Anticommuting sets for the Majorana–Hubbard model on an open chain of eight sites

The γᵢ are Hermitian, with γᵢγⱼ + γⱼγᵢ = 2δᵢⱼ, and act on 16 states, of both fermion parities. A string is a Hermitian product such as iγ₁γ₂, and squares to 1. Enclose the lowest eigenvalue E₀ of
  (a) H = 3iγ₁γ₂ − iγ₂γ₃ + iγ₃γ₄ + iγ₄γ₅ + iγ₅γ₆ − iγ₆γ₇ + 3iγ₇γ₈ − γ₂γ₃γ₄γ₅ − γ₃γ₄γ₅γ₆ − γ₄γ₅γ₆γ₇
  (b) H = 2iγ₁γ₂ + 2iγ₂γ₃ + iγ₃γ₄ − 2iγ₄γ₅ + iγ₅γ₆ + 2iγ₆γ₇ + 2iγ₇γ₈ − γ₃γ₄γ₅γ₆ − γ₄γ₅γ₆γ₇

Bounds are rounded outwards (lower ones down, upper ones up). Percentages come from the rounded numbers as printed.

(a) Giving each term its own lowest eigenvalue, E₀ ≥ −14. These terms anticommute:
  iγ₁γ₂ with iγ₂γ₃, γ₂γ₃γ₄γ₅
  iγ₂γ₃ with iγ₃γ₄, γ₃γ₄γ₅γ₆
  iγ₃γ₄ with iγ₄γ₅, γ₄γ₅γ₆γ₇
  iγ₄γ₅ with iγ₅γ₆
  iγ₅γ₆ with iγ₆γ₇, γ₂γ₃γ₄γ₅
  iγ₆γ₇ with iγ₇γ₈, γ₃γ₄γ₅γ₆
  iγ₇γ₈ with γ₄γ₅γ₆γ₇
  γ₂γ₃γ₄γ₅ with γ₃γ₄γ₅γ₆
  γ₃γ₄γ₅γ₆ with γ₄γ₅γ₆γ₇
A sum Σ aP of mutually anticommuting strings squares to Σ a², so it is at least −√(Σ a²). Splitting the terms into such groups,
  3iγ₁γ₂ − iγ₂γ₃ ≥ −√(9 + 1) = −√10
  iγ₃γ₄ + iγ₄γ₅ ≥ −√(1 + 1) = −√2
  −γ₂γ₃γ₄γ₅ + iγ₅γ₆ ≥ −√(1 + 1) = −√2
  −γ₃γ₄γ₅γ₆ − γ₄γ₅γ₆γ₇ ≥ −√(1 + 1) = −√2
  −iγ₆γ₇ + 3iγ₇γ₈ ≥ −√(1 + 9) = −√10
and E₀ ≥ −3√2 − 2√10 ≥ −10.5672.

Putting a = ⟨P⟩ gives Σ⟨P⟩² ≤ 1 on any such set. These inequalities can be added with weights, even where the sets overlap. The weighted sets
  5 × {iγ₁γ₂, iγ₂γ₃}
  3 × {iγ₃γ₄, iγ₄γ₅}
  3 × {iγ₁γ₂, γ₂γ₃γ₄γ₅}
  2 × {iγ₄γ₅, iγ₅γ₆}
  1 × {iγ₅γ₆, γ₂γ₃γ₄γ₅}
  1 × {γ₂γ₃γ₄γ₅, γ₃γ₄γ₅γ₆}
  2 × {iγ₆γ₇, γ₃γ₄γ₅γ₆}
  3 × {iγ₆γ₇, iγ₇γ₈}
  5 × {iγ₇γ₈, γ₄γ₅γ₆γ₇}
add up to 8⟨iγ₁γ₂⟩² + 5⟨iγ₂γ₃⟩² + 3⟨iγ₃γ₄⟩² + 5⟨iγ₄γ₅⟩² + 3⟨iγ₅γ₆⟩² + 5⟨iγ₆γ₇⟩² + 8⟨iγ₇γ₈⟩² + 5⟨γ₂γ₃γ₄γ₅⟩² + 3⟨γ₃γ₄γ₅γ₆⟩² + 5⟨γ₄γ₅γ₆γ₇⟩² ≤ 25. By Cauchy–Schwarz, with each squared coupling divided by its coefficient in that sum,
  ⟨H⟩² ≤ 25·(9/8 + 1/5 + 1/3 + 1/5 + 1/3 + 1/5 + 9/8 + 1/5 + 1/3 + 1/5) = 425/4,
so E₀ ≥ −5√17/2 ≥ −10.3078.

For an upper bound, start from the state with iγ₁γ₂ = iγ₄γ₅ = iγ₇γ₈ = −1, iγ₃γ₆ = 1. With c = cos θ and s = sin θ, U = exp(iθG/2) has U†PU = cP + i·sPG if P anticommutes with G. Apply U in turn for
  G = iγ₂γ₆, c₁ = 15/17, s₁ = 8/17
  G = iγ₆γ₈, c₂ = 15/17, s₂ = −8/17
Only products of the fixed strings have nonzero means in the starting state, so ⟨iγ₁γ₂⟩ = −c₁ = −15/17, ⟨iγ₂γ₃⟩ = ⟨γ₂γ₃γ₄γ₅⟩ = s₁ = 8/17, ⟨iγ₃γ₄⟩ = ⟨iγ₅γ₆⟩ = 0, ⟨iγ₄γ₅⟩ = −1, ⟨iγ₆γ₇⟩ = ⟨γ₄γ₅γ₆γ₇⟩ = −s₂ = 8/17, ⟨iγ₇γ₈⟩ = −c₂ = −15/17, ⟨γ₃γ₄γ₅γ₆⟩ = c₁c₂ = 225/289. This gives ⟨H⟩ = 3·(−15/17) − 8/17 − 1 − 8/17 + 3·(−15/17) − 8/17 − 225/289 − 8/17 = −2588/289 ≤ −8.9550.

Hence −10.3078 ≤ E₀ ≤ −8.9550, a gap of 15% of the trial energy's depth below the spectrum's mean (at 0). Numerically (uncertified) E₀ ≈ −8.9977, so the lower bound has 97% of the slack. In the numerical ground state the sets have Σ⟨P⟩² ≈ 0.99, 0.99, 0.99, 0.99, 0.23, 0.82, 0.82, 0.99, 0.99. Equality in the bound would need, among other things, ⟨iγ₃γ₄⟩ ≈ −0.81, ⟨iγ₅γ₆⟩ ≈ −0.81 and ⟨iγ₁γ₂⟩ ≈ −0.91, where that state has −0.04, −0.04 and −0.88.

(b) Term by term, E₀ ≥ −14. These terms anticommute:
  iγ₁γ₂ with iγ₂γ₃
  iγ₂γ₃ with iγ₃γ₄, γ₃γ₄γ₅γ₆
  iγ₃γ₄ with iγ₄γ₅, γ₄γ₅γ₆γ₇
  iγ₄γ₅ with iγ₅γ₆
  iγ₅γ₆ with iγ₆γ₇
  iγ₆γ₇ with iγ₇γ₈, γ₃γ₄γ₅γ₆
  iγ₇γ₈ with γ₄γ₅γ₆γ₇
  γ₃γ₄γ₅γ₆ with γ₄γ₅γ₆γ₇
Grouping the terms,
  2iγ₁γ₂ + 2iγ₂γ₃ ≥ −√(4 + 4) = −2√2
  −2iγ₄γ₅ + iγ₅γ₆ ≥ −√(4 + 1) = −√5
  −γ₃γ₄γ₅γ₆ − γ₄γ₅γ₆γ₇ ≥ −√(1 + 1) = −√2
  2iγ₆γ₇ + 2iγ₇γ₈ ≥ −√(4 + 4) = −2√2
  iγ₃γ₄ ≥ −1
and E₀ ≥ −1 − 5√2 − √5 ≥ −10.3072.

The weighted sets
  2 × {iγ₁γ₂, iγ₂γ₃}
  1 × {iγ₃γ₄, iγ₄γ₅}
  1 × {iγ₄γ₅, iγ₅γ₆}
  1 × {iγ₆γ₇, γ₃γ₄γ₅γ₆}
  1 × {iγ₆γ₇, iγ₇γ₈}
  1 × {iγ₇γ₈, γ₄γ₅γ₆γ₇}
add up to 2⟨iγ₁γ₂⟩² + 2⟨iγ₂γ₃⟩² + ⟨iγ₃γ₄⟩² + 2⟨iγ₄γ₅⟩² + ⟨iγ₅γ₆⟩² + 2⟨iγ₆γ₇⟩² + 2⟨iγ₇γ₈⟩² + ⟨γ₃γ₄γ₅γ₆⟩² + ⟨γ₄γ₅γ₆γ₇⟩² ≤ 7. By Cauchy–Schwarz,
  ⟨H⟩² ≤ 7·(4/2 + 4/2 + 1 + 4/2 + 1 + 4/2 + 4/2 + 1 + 1) = 98,
so E₀ ≥ −7√2 ≥ −9.8995.

For an upper bound, start from the state with iγ₁γ₂ = iγ₃γ₆ = iγ₇γ₈ = −1, iγ₄γ₅ = 1. Apply U in turn for
  G = iγ₆γ₈, c₁ = 21/29, s₁ = 20/29
  G = iγ₁γ₃, c₂ = 4/5, s₂ = −3/5
Then ⟨iγ₁γ₂⟩ = −c₂ = −4/5, ⟨iγ₂γ₃⟩ = s₂ = −3/5, ⟨iγ₃γ₄⟩ = ⟨iγ₅γ₆⟩ = 0, ⟨iγ₄γ₅⟩ = 1, ⟨iγ₆γ₇⟩ = −s₁ = −20/29, ⟨iγ₇γ₈⟩ = −c₁ = −21/29, ⟨γ₃γ₄γ₅γ₆⟩ = c₁c₂ = 84/145, ⟨γ₄γ₅γ₆γ₇⟩ = s₁ = 20/29. This gives ⟨H⟩ = 2·(−4/5) + 2·(−3/5) − 2 + 2·(−20/29) + 2·(−21/29) − 84/145 − 20/29 = −258/29 ≤ −8.8965.

Hence −9.8995 ≤ E₀ ≤ −8.8965, a gap of 11% of the trial energy's depth below the spectrum's mean (at 0). Numerically E₀ ≈ −8.9937, so the lower bound has 90% of the slack. In the ground state the sets have Σ⟨P⟩² ≈ 0.99, 0.98, 0.98, 0.84, 0.98, 0.98. Equality in the bound would need, among other things, ⟨iγ₃γ₄⟩ ≈ −0.71, ⟨iγ₅γ₆⟩ ≈ −0.71 and ⟨γ₃γ₄γ₅γ₆⟩ ≈ 0.71, where that state has −0.06, −0.09 and 0.53.